The ground-state spin of spins 1/2 on an elongated pentagonal bipyramid

All 12 sites have spin s = 1/2. H = Σ J Sᵢ·Sⱼ over 25 bonds:
J = 1 on the path 1–2–…–5, the path 6–7–…–10, 1–5, 1–6, 1–11, 2–7, 2–11, 3–8, 3–11, 4–9, 4–11, 5–10, 5–11, 6–10, 6–12, 7–12, 8–12, 9–12, 10–12
Without diagonalizing, which total spin from 0 to 6 has the least energy E(S)? M is the total Sᶻ.

Bounds are rounded outwards (lower ones down, upper ones up). Differences and the percentage come from the printed bounds.

Lieb–Mattis fails on the loop 1–2–11–1, with its 3 antiferromagnetic bonds. A best collinear state turns 3, 5, 6, 7, 9, 11 down and frustrates 1–2, 3–11, 5–11, 6–7, 8–12, 10–12, for an energy −6.25 + 2×1.5 = −3.25 and |M| = 0.

S(A) sums the spins on the sites A, and a ⊗ b → c gives the sizes of two spins and of their sum. In a coupled state Sᵢ acts as gᵢS(A) (projection theorem), with g = 1 at first. Joining A to B adds the energy K times the product S(A)·S(B), where K = Σ J gᵢgⱼ over the bonds between them:
  Align S(1,10) to 1: g = 1/2.
  Align S(2,4) to 1: g = 1/2.
  Align S(5,6) to 1: g = 1/2.
  Align S(7,9) to 1: g = 1/2.
  S(7,9) with S₁₂, 1 ⊗ 1/2 → 1/2: product (0.75 − 2 − 0.75)/2 = −1, K = 2×1×(1/2) = 1, energy −1; g scales by (2 − 1)/0.75 = 4/3 and −1/3.
  S(1,10) with S(5,6), 1 ⊗ 1 → 0: product (0 − 2 − 2)/2 = −2, K = 4×1×(1/2)×(1/2) = 1, energy −2.
  S(2,4) with S₁₁, 1 ⊗ 1/2 → 1/2: product (0.75 − 2 − 0.75)/2 = −1, K = 2×1×(1/2) = 1, energy −1; g scales by (2 − 1)/0.75 = 4/3 and −1/3.
  S₃ with S(7,9,12), 1/2 ⊗ 1/2 → 1: product (2 − 0.75 − 0.75)/2 = 0.25, K = 0, energy 0; g scales by 1/2 and 1/2.
  S(2,4,11) with S(3,7,9,12), 1/2 ⊗ 1 → 1/2: product (0.75 − 0.75 − 2)/2 = −1, K = 2×1×(1/2)×(2/3) + 2×1×(1/3)×(2/3) + 1×(−1/3)×(1/2) = 17/18, energy −17/18; g scales by (0.75 − 1)/0.75 = −1/3 and 4/3.
  S(2,3,4,7,9,11,12) with S₈, 1/2 ⊗ 1/2 → 0: product (0 − 0.75 − 0.75)/2 = −0.75, K = 1×(2/3) + 2×1×(4/9) + 1×(−2/9) = 4/3, energy −1.
So min E ≤ −3×1 − 2 − 17/18 = −107/18, with S = 0. A matrix-product state certifies E(0) ≤ −6.4811. Any sector with a lower bound above that is out.

Split H − (10/3)M into solvable pieces and their symmetry images, whose minima add up to a lower bound. M′ is a piece's own M:
  (1/4) S(1,2,11)² − (2/3)M′ is least at spin 1/2: (1/4)×(3/4) − (2/3)×(1/2) = −7/48 [10 images]
  (1/2) S(1,7)·S(2,6) − M′ is least at 1 ⊗ 1 → 1: (1/2)×(−1) − 1×1 = −3/2; likewise S(1,10)·S(5,6), S(2,8)·S(3,7), S(3,9)·S(4,8) and S(4,10)·S(5,9)
Bonds in several pieces get their full J: 2×1/2 = 1 on 1–2, 1–6, 1–11 (and bonds equivalent by symmetry). The pieces' fields total 2×1 + 2×2/3 = 10/3 on 1…10; 5×2/3 = 10/3 on 11, 12. Subtract the squares' s(s+1) terms, 45/8. The sum is −10×7/48 − 5×3/2 − 45/8 = −175/12, so at M = S, E(S) ≥ −175/12 + (10/3)S. That reaches −6.4811 at S ≈ 2.43, and excludes S ≥ 3.

A moment bound minimizes ⟨H⟩ requiring only ⟨O†O⟩ ≥ 0 for spin polynomials O of a given degree (at degree 3, scalars and vectors on connected sites), and that S² acts as S(S+1) in the moments used. Optimality adds two facts about a sector's lowest state: ⟨[H, Sᵢ·Sⱼ×Sₖ]⟩ = 0, and ⟨[O, [H, O]]⟩ ≥ 0 for O = Σ c Sᵢ·Sⱼ. Certified bounds on E(S) (costs are for S = 0), with a dash where one wasn't run:
S | multiplets | degree 1 (8 moments, <0.1 s) ≥ | degree 2 (107, <0.1 s) ≥ | + optimality (107, 0.1 s) ≥ | + degree 3 (612, 1 s) ≥ | trial ≤
0 | 132 | −10.8542 | −6.6619 | −6.6328 | −6.4900 | −6.4811
1 | 297 | −10.3075 | −6.1414 | −6.0845 | −5.9558 | −5.8887
2 | 275 | −9.2141 | −4.9291 | – | – | –
The spins not listed are already excluded.

Degree 1 removes none; degree 2 removes S = 1 and 2. E(0) is enclosed to 0.0089 (0.14% of 6.4811). So the ground state has S = 0, as the collinear state suggests. The lowest level of another spin lies between −5.9558 + 6.4811 = 0.5253 and −5.8887 + 6.49 = 0.6013 higher. In H − hM, no higher spin crosses before h = 0.5253.

Uncertified, symmetrized ⟨Sᵢ·Sⱼ⟩ at S = 0 in the last relaxation (trial state in brackets), for one bond of each symmetry class: −0.25 (−0.25) on 1–2, −0.48 (−0.48) on 1–6, −0.16 (−0.16) on 1–11.